Density-matrix bounds for boron trifluoride (BF₃) as the B–F1 bond stretches, (10e, 9o)

The model geometry is planar D3h, with these bond lengths in Å: each B–F 1.31. From there B–F1 is set to r = 1.1, 1.31, 1.6, 1.9, 2.2, 2.6 and 3.3 Å, the pieces moving rigidly. At each point H is the Coulomb Hamiltonian of 10 electrons in the 9 natural orbitals of a ¹A₁ CASSCF/def2-SVP solution, with 11 inner orbitals (6 a₁, 1 b₁, 4 b₂) kept full. This finite model is defined by its integrals in double precision, and its lower bounds say nothing about the continuum.

Orbitals at 1.31 Å (C2v labels; main atomic weights; outer means beyond the valence shells):
1 (b₁): π(B–F2, B–F3); F2/F3 2p 86%, B 2p 13%
2 (a₂): nonbonding π; F2/F3 2p 100%
3 (a₁): σ(B–F1); F1 2p 62%, B 2s 14%
4 (a₁): σ(B–F); F2/F3 2p 66%, B 2p 12%
5 (b₂): σ(B–F2, B–F3); F2/F3 2p 77%, B 2p 15%
6 (a₁): σ*(B–F); B 2s 54%, F2/F3 2p 11%, non-valence 21%
7 (b₁): π*(B–F); B 2p 60%, F2/F3 2p 10%, non-valence 27%
8 (b₂): partly outer
9 (a₁): σ*(B–F1); B 2p 40%, F1 2p 9%, non-valence 34%

E(r) is H's lowest singlet eigenvalue, in millihartree (mEh) from −322.934 hartree. The correlation energy will mean its depth below the restricted Hartree–Fock solution of H that is reached from Φ, the closed-shell determinant of these orbitals with most weight in that state. How do the lower bounds hold up along this path, and do MP2 or coupled cluster fall below them?

Energy bounds are rounded outwards (lower ones down, upper ones up), and MP2, CCSD and CCSD(T) energies towards E. The bounds' gaps, and the percentages that follow, come from the printed numbers.

⟨H⟩ is linear in the one- and two-electron density matrices (the moments), so its minimum under conditions that every state obeys is a lower bound, here certified in interval arithmetic. The minimizing moments are called the optimum. With annihilators a, occupations n = a†a and their total N, ⟨B†B⟩ ≥ 0 for any linear combination B of monomials aa (D), a†a† (Q) or a†a (G). For aaa (T1) or a†aa (T2), the three-electron terms cancel in ⟨B†B + BB†⟩ ≥ 0. The moments are spin-invariant, and obey the sum rules ⟨X(N − 10)⟩ = ⟨XS_z⟩ = 0 for X = 1 or a†a.

Full CI gives the trial state Ψ (¹A₁), which is numerically exact, so the gaps below are the lower bounds' own slack.
r | natural occupations | weight of Φ | correlation energy | E ≤
1.1 Å | 1.99 1.99 1.99 1.99 1.98 0.02 0.02 0.01 0.01 | 0.97 | 79.7 | −23.026
1.31 Å | 1.99 1.99 1.99 1.99 1.98 0.02 0.02 0.01 0.01 | 0.97 | 87.6 | −88.219
1.6 Å | 1.99 1.99 1.98 1.98 1.97 0.03 0.02 0.02 0.01 | 0.96 | 99.6 | −47.385
1.9 Å | 1.99 1.99 1.98 1.98 1.93 0.07 0.02 0.02 0.02 | 0.94 | 115 | 20.399
2.2 Å | 1.99 1.99 1.98 1.98 1.84 0.16 0.02 0.02 0.02 | 0.90 | 136 | 76.657
2.6 Å | 1.99 1.99 1.98 1.98 1.62 0.39 0.02 0.02 0.02 | 0.79 | 179 | 121.416
3.3 Å | 1.99 1.99 1.99 1.98 1.23 0.78 0.02 0.02 0.01 | 0.60 | 262 | 144.328

Lower bounds, with each gap as a share of the correlation energy:
r | DQ | DQG | DQG+T1 | DQG+T1+T2
1.1 Å | −197.6 (219%) | −27.15 (5.2%) | −24.203 (1.5%) | −23.114 (0.11%)
1.31 Å | −281.7 (221%) | −92.85 (5.3%) | −89.523 (1.5%) | −88.327 (0.12%)
1.6 Å | −266 (219%) | −53.09 (5.7%) | −49.015 (1.6%) | −47.523 (0.14%)
1.9 Å | −216 (206%) | 13.05 (6.4%) | 18.20 (1.9%) | 20.230 (0.15%)
2.2 Å | −170 (181%) | 67.61 (6.7%) | 73.69 (2.2%) | 76.461 (0.14%)
2.6 Å | −145 (149%) | 110.99 (5.8%) | 117.57 (2.1%) | 121.202 (0.12%)
3.3 Å | −138 (108%) | 133.51 (4.1%) | 140.15 (1.6%) | 144.095 (0.089%)
mean seconds | 0.1 | 0.2 | 0.5 | 3.8

Next is the DQG optimum, uncertified. An eigenvalue is the least value of a condition's mean square over B with coefficients of norm 1 (– if above −10⁻⁵).
r | DQG gap | largest difference from Ψ's occupations | T1 eigenvalue | T2 eigenvalue | gap closed by T1
1.1 Å | 4.124 | 0.0034 | −0.0015 | −0.0029 | 71%
1.31 Å | 4.631 | 0.0041 | −0.0021 | −0.0034 | 72%
1.6 Å | 5.705 | 0.0068 | −0.0028 | −0.0047 | 71%
1.9 Å | 7.349 | 0.010 | −0.0033 | −0.0072 | 70%
2.2 Å | 9.047 | 0.013 | −0.0041 | −0.0082 | 67%
2.6 Å | 10.426 | 0.012 | −0.0049 | −0.0088 | 63%
3.3 Å | 10.818 | 0.0069 | −0.0056 | −0.0093 | 61%

At 1.31 Å, Ψ has the leading weights |222220000⟩ 0.970, |222111010⟩ 0.0039, |212211100⟩ 0.0035 (digits are occupations of that point's natural orbitals, in order). The DQG optimum violates T1, for example on orbitals 5 [σ(B–F2, B–F3)], 6 [σ*(B–F)] and 8 [partly outer]. For B = a₈↑a₆↑a₅↑ (braces are anticommutators), {B†, B} = n₅↑n₆↑n₈↑ + (1−n₅↑)(1−n₆↑)(1−n₈↑) = 1 − n₅↑ − n₆↑ − n₈↑ + n₅↑n₆↑ + n₅↑n₈↑ + n₆↑n₈↑ has the mean 0.0004 in Ψ, but −0.0012 in that optimum. Alone, this inequality gives E ≥ −92.71, closing 3.0% of the gap.

That optimum also violates T2, for example on orbitals 6 [σ*(B–F)] and 9 [σ*(B–F1)]. For B = a†₉↓a₉↑a₆↑, {B†, B} = n₆↑n₉↑(1−n₉↓) + (1−n₆↑)(1−n₉↑)n₉↓ = n₉↓ + n₆↑n₉↑ − n₆↑n₉↓ − n₉↑n₉↓ has the mean 0.0004 in Ψ, but −0.0008 in that optimum. Alone, this inequality gives E ≥ −92.78, closing 1.5% of the gap.

At 3.3 Å, where the DQG gap is largest in mEh, Ψ has the leading weights |222220000⟩ 0.596, |222202000⟩ 0.377, |221120011⟩ 0.0026. The DQG optimum violates T1, for example on orbitals 1 [π(B–F2, B–F3)], 2 [nonbonding π] and 7 [π*(B–F2, B–F3)]. Take B₁ = a₇↑a₂↓a₁↑ and B₂ = a₇↑a₂↑a₁↓.
rounded mean of | Ψ | DQG
{B₁†, B₁} = n₁↑n₂↓n₇↑ + (1−n₁↑)(1−n₂↓)(1−n₇↑) = 1 − n₁↑ − n₂↓ − n₇↑ + n₁↑n₂↓ + n₁↑n₇↑ + n₂↓n₇↑ | 0.0036 | 0.0007
{B₂†, B₂} = n₁↓n₂↑n₇↑ + (1−n₁↓)(1−n₂↑)(1−n₇↑) | 0.0030 | −0.0005
{B₁†, B₂} = [n₇↑ + (1−n₇↑)]a†₁↑a†₂↓a₂↑a₁↓ = a†₁↑a†₂↓a₂↑a₁↓ | −0.0001 | 0.0017
The last column's −0.0005 for B₂ is already impossible, and the cross term makes it worse. For B = B₁ − B₂, ⟨B†B + BB†⟩ = 0.0007 − 0.0005 − 2×0.0017 = −0.0032, against 0.0068 in Ψ. Alone, this 2×2 block gives E ≥ 133.70, closing 1.8% of the gap.

That optimum also violates T2, for example on orbitals 2 [nonbonding π], 6 [σ*(B–F1)] and 7 [π*(B–F2, B–F3)]. For B = a†₆↓a₇↑a₂↑, {B†, B} = n₂↑(1−n₆↓)n₇↑ + (1−n₂↑)n₆↓(1−n₇↑) = n₆↓ − n₂↑n₆↓ + n₂↑n₇↑ − n₆↓n₇↑ has the mean 0.0028 in Ψ, but −0.0014 in that optimum. Alone, this inequality gives E ≥ 133.53, closing 0.2% of the gap.

MP2, CCSD (iterated from the CISD amplitudes) and CCSD(T) are floating-point values for the same H, on the restricted Hartree–Fock solution that Φ relaxes to. A value below a lower bound is marked with the first rung that shows it. Unmarked values lie above E.
r | HOMO–LUMO gap (hartree) | MP2 | CCSD | CCSD(T)
1.1 Å | 1.40 | −8.8 | −22.23 | −22.917
1.31 Å | 1.33 | −71.5 | −87.30 | −88.093
1.6 Å | 1.23 | −26.2 | −46.30 | −47.238
1.9 Å | 0.89 | 48.3 | 21.67 | 20.566
2.2 Å | 0.63 | 115.4 | 78.20 | 76.835
2.6 Å | 0.42 | 182.5 | 123.5 | 121.440
3.3 Å | 0.25 | 230.2 | 147.6 | 142.90 < DQG+T1+T2
CCSD(T) is below this H's exact energy at 3.3 Å, by at least 144.095 − 142.90 = 1.195 mEh (0.46% of the correlation energy).

One point's lower bound and another's upper bound enclose E(3.3 Å) − E(1.31 Å), which the trial energies put at 232.547.
conditions | at least | at most | width over that
DQG | 133.51 − (−88.219) = 221.729 | 144.328 − (−92.85) = 237.178 | 6.6%
DQG+T1 | 140.15 − (−88.219) = 228.369 | 144.328 − (−89.523) = 233.851 | 2.4%
DQG+T1+T2 | 144.095 − (−88.219) = 232.314 | 144.328 − (−88.327) = 232.655 | 0.15%
DQG proves that 1.31 Å is the lowest of these points in this orbital space, whereas DQ cannot rule out 1.1 Å, 1.6 Å, 1.9 Å, 2.2 Å, 2.6 Å or 3.3 Å.